Casimir inequalities for the spin-(½, ½, 1, ½) Heisenberg chain of corner-sharing pentagons

Each cell n ∈ ℤ has spins aₙ, bₙ, cₙ and dₙ of lengths ½, ½, 1 and ½ (ħ = 1), and

H = Σₙ [aₙ·bₙ + bₙ·dₙ + dₙ·aₙ₊₁ + 2 (aₙ·cₙ + cₙ·aₙ₊₁)].

Bound the ground-state energy per cell, e, in exact rationals by adding angular momenta.

Bounds and percentage ranges are rounded outwards (lower ends down, upper ends up), but a fraction's decimal after ≈ is rounded to the nearest. The gap and percentages come from the printed bounds.

Averaged over n, let x = ⟨aₙ·bₙ + dₙ·aₙ₊₁⟩/2, y = ⟨bₙ·dₙ⟩ and z = ⟨aₙ·cₙ + cₙ·aₙ₊₁⟩/2, so that e = 2x + y + 4z. A block here is two groups of spins, with one coupling inside each and one between them. The pairs in a group of total length A add up to [A(A + 1) − Σs(s + 1)]/2, and groups of lengths A ≥ B have a scalar product in [−B(A + 1), AB]. A block's lowest level, averaged over its images under the lattice's symmetries, is a linear inequality on the means, and a linear program combines these.

Single bonds give x ≥ −3/4, y ≥ −3/4 and z ≥ −1, so e ≥ −3/2 − 3/4 − 4 = −25/4 = −6.25.

Blocks of three spins:
- a₂·(d₁ + b₂) ≥ −½×(1 + 1), so x ≥ −1/2 (the last optimum had −3/4).
- b₁·(a₁ + d₁) ≥ −½×(1 + 1), so x + y ≥ −1 (was −3/2).
- a₂·(c₁ + c₂) ≥ −½×(2 + 1), so z ≥ −3/4 (was −1).
Then e = x + (x + y) + 4z ≥ −1/2 − 1 − 3 = −9/2 = −4.5. An optimal point is x = −1/2, y = −1/2, z = −3/4.

Blocks of four spins:
- a₂·(c₁ + d₁ + c₂) ≥ −½×(5/2 + 1), so x + 2z ≥ −7/4 (was −2).
Then e = (x + y) + (x + 2z) + 2z ≥ −1 − 7/4 − 3/2 = −17/4 = −4.25. An optimal point is x = −1/4, y = −3/4, z = −3/4. Such blocks of five or six gain nothing in x, y and z alone.

Bring in the uncoupled p = ⟨bₙ·cₙ + cₙ·dₙ⟩/2, q = ⟨cₙ·bₙ₊₁ + dₙ·cₙ₊₁⟩/2 and r = ⟨cₙ·cₙ₊₁⟩, which must cancel in the end:
- With c₁ + d₁ + c₂ of length ½, 3/2 or 5/2, 5 a₂·(c₁ + d₁ + c₂) + c₁·d₁ + c₁·c₂ + d₁·c₂ is at least −15/4 − 2 = −23/4, −25/4 − 1/2 = −27/4 or −35/4 + 2 = −27/4, so 5x + 10z + p + q + r ≥ −27/4.
- With b₁ + d₁ of length 0 or 1, −c₁·(b₁ + d₁) + b₁·d₁ is at least 0 − 3/4 = −3/4 or −1 + 1/4 = −3/4, so y − 2p ≥ −3/4.
- With c₁ + d₁ of length ½ or 3/2, −3 c₂·(c₁ + d₁) + 2 c₁·d₁ is at least −3/2 − 2 = −7/2 or −9/2 + 1 = −7/2, so 2p − 3q − 3r ≥ −7/2.
Then e = (2/5)(5x + 10z + p + q + r) + (2/3)y + (1/3)(y − 2p) + (2/15)(2p − 3q − 3r) ≥ −27/10 − 1/2 − 1/4 − 7/15 = −47/12 ≈ −3.9167. An optimal point is x = −1/4, y = −3/4, z = −2/3, p = 0, q = 1/2, r = 2/3.

All two-group blocks of up to six among seven consecutive spins (ordered a₁, b₁, c₁, d₁, a₂, …), with 15 unknowns, stay at −47/12. The uncoupled p, q and r were picked with hindsight, by trying subsets of the means in this program's certificate.

From above, take products of blocks in which two groups at full length are coupled to their least total spin. The projection theorem gives the moments, and a bond between blocks has their product. Periods of 1 and 2 cells were searched.
- Single spins, repeated every cell: point a₁, d₁ up and b₁, c₁ down. Then x = (−1/4 + 1/4)/2 = 0, y = −1/4 and z = −1/2, so e ≤ −9/4 = −2.25.
- Pairs, repeated every cell: couple c₁ with a₁ to total spin ½, pointing up, so that ⟨a₁·c₁⟩ = −1, ⟨cᶻ₁⟩ = 2/3 and ⟨aᶻ₁⟩ = −1/6; couple b₁ with d₁ to a singlet, so that ⟨b₁·d₁⟩ = −3/4. Then x = 0, y = −3/4 and z = (−1 − 1/9)/2 = −5/9, so e ≤ −107/36 ≈ −2.9722.
- Up to five spins, repeated every two cells: couple c₁ + c₂ (spin 2) with a₁ + a₂ (spin 1) to total spin 1, pointing up, so that, for example, ⟨a₁·c₁⟩ = −3/4, ⟨cᶻ₁⟩ = 3/4 and ⟨aᶻ₁⟩ = −1/4; couple b₁ with d₁ to a singlet, so that ⟨b₁·d₁⟩ = −3/4; likewise b₂ with d₂. Then x = 0, y = −3/4 and z = (−3×3/4 − 3/16)/4 = −39/64, so e ≤ −51/16 = −3.1875.

Numerically, locally translation-invariant density matrices on 9 spins certify e ≥ −3.754 (0.7 s for the best cluster tried), and a matrix-product state of bond dimension 32 certifies e ≤ −3.711 (1 s). The gap between the rational bounds −47/12 and −51/16 is 0.729, about 20% of |e| ≈ 3.711. By the numerical bounds, the rational lower bound's own error is 22 to 29% of that gap.

The matrix-product state has x = −0.0558, y = −0.7362, z = −0.7159, p = −0.0013, q = 0.0705 and r = 0.8424 (uncertified). Its excess over −47/12 is the sum of each inequality's slack times its multiplier:

inequality | slack | multiplier | product
5x + 10z + p + q + r ≥ −27/4 | 0.2236 | 2/5 | 0.0894
y ≥ −3/4 | 0.0138 | 2/3 | 0.0092
y − 2p ≥ −3/4 | 0.0164 | 1/3 | 0.0055
2p − 3q − 3r ≥ −7/2 | 0.7587 | 2/15 | 0.1012

These products, from the rounded means, add up to 0.2053.

With coupling J on the z bonds, e = 2x + y + 2Jz. Keep to coupled pairs. Other blocks then matter too:
- a₂·(c₁ + d₁ + b₂) ≥ −½×(2 + 1), so 2x + z ≥ −3/2.
- a₂·(c₁ + d₁ + b₂ + c₂) ≥ −½×(3 + 1), so x + z ≥ −1.

J | optimal x, y, z | e ≥
0 to 1/2 | −1/2, −1/2, −1/2 | −3/2 − J
1/2 to 4 | −1/4, −3/4, −3/4 | −5/4 − (3/2)J